How much charge puts CH⁶⁺'s 4fφ level at −25/18?

An electron in ℝ³ has H = −½Δ − λ(6/r_A + 1/r_B) in atomic units, with A and B fixed 0.6 apart. 4fφ is the lowest level with axial angular momentum 3. We enclose the coupling λ at which its energy is −25/18.

Bounds are rounded outwards (lower ones down, upper ones up), and the denominator ⟨P·WP⟩ is rounded down. Gaps come from the printed bounds.

Put ξ = (r_A+r_B)/0.6, η = (r_B−r_A)/0.6 and ψ = (x+iy)³e^(−0.5ξ)P(ξ,η), with AB along z. Times 2r_Ar_B, the equation becomes LP = λWP, with W = 4.2ξ + 3η ≥ 1.2 and
LP = −(ξ²−1)(P_ξξ − P_ξ) − 8ξ(P_ξ − 0.5P) − (1−η²)(P_ηη − 0.25P) + 8ηP_η.
L is symmetric for the weight [(ξ²−1)(1−η²)]³e^(−ξ), under which ξ and η are independent, with ⟨ξ⟩ = 266/37, ⟨ξ²⟩ = 2165/37, ⟨η²⟩ = 1/9, ⟨η⁴⟩ = 1/33, ⟨η⁶⟩ = 5/429 and ⟨η⁸⟩ = 7/1287.

λ is the lowest eigenvalue of this problem, and Temple's bound needs a floor ρ under the second. The values of 1/λ are the eigenvalues of the attraction relative to −½Δ + 25/18. For one charge Z they are (3/5)Z times 1/4 (once), 1/5, 1/6, …, from hydrogen's levels at m = 3. By Weyl's inequality, the sum's second is at most A's second plus B's first. So 1/λ₂ ≤ (18/5)(1/5) + (3/5)(1/4), and ρ = 100/87 will do. Adding the two top ones already gives λ ≥ 20/21.

L acts as
L(1) = 0.25 + 4ξ − 0.25η²,
L(η) = 8.25η + 4ξη − 0.25η³,
L(η²) = −2 + 18.25η² + 4ξη² − 0.25η⁴,
so P = 11 + 4η + η² has LP = 0.75 + 44ξ + 33η + 16ξη + 15.5η² + 4ξη² − η³ − 0.25η⁴ and WP = 46.2ξ + 33η + 16.8ξη + 12η² + 4.2ξη² + 3η³.
Then ⟨P·LP⟩/⟨P·WP⟩ ≈ 3644.063/3812.009, the mean, is between 0.95594 and 0.95595, so λ ≤ 0.95595. The residual f = LP − 0.96WP is
0.75 − 0.352ξ + 1.32η − 0.128ξη + 3.98η² − 0.032ξη² − 3.88η³ − 0.25η⁴.
Averaged over η, f² is about 1.730 − 0.8543ξ + 0.1283ξ², and its exact coefficients give ⟨f²⟩ ≤ 3.10. The variance is at most ⟨f²/W⟩/⟨P·WP⟩, and W ≥ 1.2 puts that under 3.10/(1.2×3812.009) ≤ 0.000678. Temple's bound, mean − variance/(ρ − mean), is λ ≥ 0.95594 − 0.000678/(100/87 − 0.95595) ≥ 0.9524.

Goerisch's device recovers what W ≥ 1.2 wastes: for any polynomial w, ⟨f²/W⟩ ≤ 2⟨fw⟩ − ⟨Ww²⟩ + ⟨(f−Ww)²⟩/1.2. From 2.59 at w = 0, the best w of degrees (0,1) in ξ and η gives 0.449 (λ ≥ 0.95533), (1,2) gives 0.163 (λ ≥ 0.95571), (1,4) gives 0.116 (λ ≥ 0.95578), (2,6) gives 0.0913 (λ ≥ 0.95581) and (4,8) gives 0.0834 (λ ≥ 0.95582).

At w = 0, dropping any term but the 11 from 11 + 4η + η² leaves [0.815, 0.960] without 4η and [0.9486, 0.9560] without η².

Lehmann's method maximizes Temple's bound over all P of given degrees in ξ and η, still with ρ = 100/87. The small w has the same degrees as P, and the large w, which the gap refers to, one more in ξ and two more in η. Each row raises whichever degree turns out to help more.
degrees | λ ≥ (small w) | λ ≥ (large w) | λ ≤ | gap/λ | time
(0,0) | 0.8251 | 0.9502 | 0.9598 | 1.0% | 2 ms
(0,1) | 0.95249 | 0.95568 | 0.95600 | 0.033% | 3 ms
(0,2) | 0.955711 | 0.955890 | 0.955939 | 0.0051% | 4 ms
(1,2) | 0.955871 | 0.955919 | 0.955933 | 0.0015% | 10 ms
(2,2) | 0.9558975 | 0.9559271 | 0.9559325 | 0.00056% | 20 ms
(3,2) | 0.9559040 | 0.9559293 | 0.9559324 | 0.00032% | 40 ms
(3,3) | 0.9559289 | 0.9559308 | 0.9559321 | 0.00014% | 60 ms
(4,3) | 0.95593078 | 0.95593151 | 0.95593200 | 5.1×10⁻⁵% | 0.1 s
(5,3) | 0.95593141 | 0.95593178 | 0.95593199 | 2.2×10⁻⁵% | 0.2 s

By scaling, charges 6 and 1 at the distance 0.6λ have the energy (−25/18)/λ². By the virial theorem, distance times energy falls as they part, so CH⁶⁺ at 0.6 has 4fφ below (−25/18)/0.955932 ≤ −1.452.